12 repelling beads joined by 18 springs

Classical beads a to l move in a plane. Each of the springs ab, af, aj, ak, bc, cd, ch, cl, de, ef, eg, ei, gh, hi, hk, ij, ik, kl has the energy r²/2, and each of the 66 pairs of beads adds 1/r², r being their distance. Springs can cross. Enclose the lowest energy E₀.

Bounds are rounded outwards (lower ones down, upper ones up), the best c down, and energies in other dimensions up. Unless stated otherwise, gaps come from the printed bounds.

For any w > 0, 1/r² ≥ m(w) − wr²/2 with m = √(2w), and equality at w = 2/r⁴. Giving each pair a weight w leaves Σ m(w) plus a quadratic form in the positions, with the matrix Ω = L − L(w), where L is the springs' graph Laplacian and L(w) that of the weights. So Ω ⪰ 0 proves E₀ ≥ Σ m(w).

Equal weights. The degrees are 4, 2, 4, 2, 4, 2, 2, 4, 4, 2, 4, 2, and det(λ − L) = λ(λ − 3)(λ² − 7λ + 8)(λ⁴ − 13λ³ + 56λ² − 93λ + 51)². Its lowest nonzero root, 1.1592, must cover the eigenvalue 12w of L(w), so w = 0.0966 and E₀ ≥ 29.00.

Paths. There are 18, 33, 15 pairs at graph distances D = 1, 2, 3. Try w = c/D⁴. By Cauchy–Schwarz a pair's r² is at most D times the sum of r² along a shortest path, so it loads each spring there by c/D³, shared equally among such paths. The loads, divided by c, are
ak ch ei: 1 + 5/8 + (8/3)/27 = 1.7238
af bc de: 1 + 4/8 + (10/3)/27 = 1.6235
ab cd ef: 1 + 4/8 + (8/3)/27 = 1.5988
gh ij kl: 1 + 3/8 + (10/3)/27 = 1.4985
hi hk ik: 1 + 3/8 + (5/3)/27 = 1.4367
aj cl eg: 1 + 3/8 + (4/3)/27 = 1.4244
Loads up to 1 keep Ω ⪰ 0, so c ≈ 0.5801. The unrounded c gives m ≈ 1.0771, 0.2693, 0.1197 and E₀ ≥ 30.07. Testing Ω directly allows c = 0.7384, for 33.92.

Free weights. E is convex in the Gram matrix of the beads, so its minimum in 11 dimensions is easy to find, and its unrounded distances give the best w, here rounded down.
pairs | D | r | w | m | r in 2D
ab cd ef | 1 | 1.421 | 0.49 | 0.9899 | 1.47
af bc de | 1 | 1.460 | 0.439 | 0.9370 | 2.01
aj cl eg | 1 | 1.365 | 0.575 | 1.0724 | 1.12
ak ch ei | 1 | 1.517 | 0.378 | 0.8695 | 1.28
gh ij kl | 1 | 1.384 | 0.545 | 1.0440 | 1.61
hi hk ik | 1 | 1.315 | 0.669 | 1.1567 | 1.23
ac ae ce | 2 | 2.152 | 0.0932 | 0.4317 | 2.60
ah ci ek | 2 | 2.321 | 0.0689 | 0.3712 | 2.21
ai ck eh | 2 | 1.706 | 0.236 | 0.6870 | 1.32
al cg ej | 2 | 2.454 | 0.0551 | 0.3320 | 2.66
bd bf df | 2 | 2.202 | 0.0851 | 0.4126 | 3.31
bh di fk | 2 | 2.538 | 0.0481 | 0.3102 | 2.42
bj dl fg | 2 | 2.754 | 0.0347 | 0.2634 | 2.58
bk dh fi | 2 | 1.967 | 0.133 | 0.5158 | 1.22
bl dg fj | 2 | 1.986 | 0.128 | 0.5060 | 1.48
gi hl jk | 2 | 1.829 | 0.178 | 0.5967 | 2.25
gk hj il | 2 | 2.570 | 0.0458 | 0.3027 | 2.81
ad be cf | 3 | 2.610 | 0.043 | 0.2933 | 3.40
ag cj el | 3 | 3.119 | 0.0211 | 0.2054 | 3.54
bg dj fl | 3 | 3.461 | 0.0139 | 0.1667 | 4.03
bi dk fh | 3 | 2.646 | 0.0408 | 0.2857 | 2.26
gj gl jl | 3 | 3.166 | 0.0199 | 0.1995 | 3.75
Ω has the diagonal 1.508, 0.459, 1.508, 0.459, 1.508, 0.459, 0.364, 0.988, 0.988, 0.364, 0.988, 0.364, and exact elimination finds only the positive pivots 1.51, 0.287, 0.524, 0.217, 0.461, 0.02, 0.06, 0.07, 0.02, 0.02, 0.009. So E₀ ≥ 35.84. Weights of 14 digits (0.01 s) give 35.87, and with the best of 150 descents in 2D,
35.87 ≤ E₀ ≤ 39.58.

Relative to the upper bound, the gap is 27% with equal weights, 24% with paths, 14% with the best c and 9.4% with free weights. The relaxed optimum spans 3 dimensions (numerically), with Σx² = 10.6, 10.6, 7.04 along its principal axes. The trial has Σx² = 16.7, 16.7. Of the gap, from unrounded values, 6.2% is the quadratic form Ω, and the tangents lose 93.8%, led by the rows of bk (20.8%), af (15.9%) and bd (11.8%). The best energies found in 1D (74.62) and in 3D (35.88) obey the same bound.